A nuclear rotor with two frozen quasiparticles at spin 11: bounds from sums of squares

A rigid core with rotational constants a_k = 1, 3, 6 carries a fixed angular momentum j = (11/2, 0, 13/2). Its energy is Σ a_k (S_k − j_k)², less the constant 283.75. On the 23 states of S = 11, with [S_x, S_y] = iS_z,
H = S_x² + 3 S_y² + 6 S_z² − 11 S_x − 78 S_z.
Bound the lowest eigenvalue E.

Bounds are rounded outwards (lower ones down, upper ones up). Gaps and percentages come from the printed numbers, unless stated otherwise.

A coherent state along the unit vector n has ⟨S_x²⟩ = 115.5 n_x² + 5.5, so ⟨H⟩ = 115.5 n_x² + 346.5 n_y² + 693 n_z² − 121 n_x − 858 n_z + 55. At n = (√0.573591, 0, 0.653), E ≤ −235.163. At the unrounded minimum the curvatures of ⟨H⟩/S are 56.52 and 74.80, so harmonic fluctuations would lower its −235.1632 by (√74.80 − √56.52)²/4, to −235.4828 (uncertified). With m the projection on the unrounded best n, the states m = 10 and 9 lie 65.7 and 131 above m = 11, and |⟨11|H|9⟩| ≈ 6.61. Mixing m ≥ 9 gives E ≤ −235.5073, m ≥ 7 gives E ≤ −235.5260 and m ≥ 3 gives E ≤ −235.5262.

Berezin–Lieb. H is an integral over coherent-state projectors, which resolve the identity, of a function found by S_x → 12 n_x and S_x² → 12·12.5 n_x² − 6. So E is at least that function's minimum on the sphere. The function is 150 n_x² + 450 n_y² + 900 n_z² − 132 n_x − 936 n_z − 60. Adding −70.5 (n² − 1) and completing squares, E ≥ −60 + 70.5 − 66²/79.5 − 468²/829.5 ≥ −308.336.

Real squares. Adding −0.4 times the Casimir S_x² + S_y² + S_z² = 132 gives H − 52.8 = 0.6 S_x² + 2.6 S_y² + 5.6 S_z² − 11 S_x − 78 S_z. Completing each square, E ≥ 52.8 − 5.5²/0.6 − 39²/5.6 ≥ −269.224. Equality would need the sharp values S_x ≈ 9.17, S_y = 0 and S_z ≈ 6.96, against ΔS_y ΔS_z ≥ |⟨S_x⟩|/2 ≈ 4.585.

Complex squares are positive too, and bring in the commutators:
A = 0.4457 S_x + 0.248 iS_y − 3.7275, A†A = 0.19864849 S_x² + 0.061504 S_y² − 3.3226935 S_x − 0.1105336 S_z + 13.89425625,
B = 5.4457 S_z − 3.545 iS_y − 38.876, B†B = 12.567025 S_y² + 29.65564849 S_z² − 19.3050065 S_x − 423.4140664 S_z + 1511.343376.
With −0.5543 times the Casimir,
H − 73.1676 = 0.4457 S_x² + 2.4457 S_y² + 5.4457 S_z² − 11 S_x − 78 S_z = A†A/0.4457 + B†B/5.4457 + r S_y² − 3.7275²/0.4457 − 38.876²/5.4457,
where r = 2.4457 − 0.248²/0.4457 − 3.545²/5.4457 ≈ 8.9×10⁻⁶ > 0. So E ≥ 73.1676 − 3.7275²/0.4457 − 38.876²/5.4457 ≥ −235.5361.

Diagonalization gives E ≤ −235.526280, which is about 0.363 below the best coherent state's −235.1632. Gaps are shares of that 0.363. The ground state's unrounded moments give ⟨A†A/0.4457⟩ ≈ 0.0087, ⟨B†B/5.4457⟩ ≈ 0.0010 and ⟨r S_y²⟩ ≈ 5.7×10⁻⁵. The harmonic estimate is too high by 12%. The best sums of squares of polynomials of degree d in the spin give these bounds, beside the (uncertified) moments of their dual solutions. Each row has its own certificate, which isn't printed, so d = 1 can beat the rounded squares above.
d | operators | E ≥ | gap | ⟨S_x²⟩ | ⟨S_y²⟩ | ⟨S_z²⟩ | ⟨S_x⟩ | ⟨S_z⟩ | time
1 | 4 | −235.536030 | 2.7% | 71.89 | 6.42 | 53.68 | 8.36 | 7.14 | 20 ms
2 | 9 | −235.526282 | 0.00055% | 71.90 | 6.40 | 53.70 | 8.36 | 7.14 | 60 ms
exact | – | −235.526281 | – | 71.90 | 6.40 | 53.70 | 8.36 | 7.14 | –

For other spins, with the linear terms multiplied by S/11, the energy, that scale and each method's gap are below. The row S = 11 uses the figures above, and the others unrounded ones.
S | E ≤ | scale | Berezin–Lieb | real squares | d = 1 | d = 2
5/2 | −5.818 | 0.00768 | 251620% | 93902% | 13501% | ≤0.01%
11/2 | −49.591 | 0.131 | 29159% | 12625% | 4.7% | ≤0.01%
11 | −235.526 | 0.363 | 20058% | 9283% | 2.7% | 0.00055%
22 | −1017.495 | 0.826 | 17175% | 8230% | 1.4% | ≤0.01%
44 | −4221.756 | 1.75 | 15989% | 7799% | 0.71% | ≤0.01%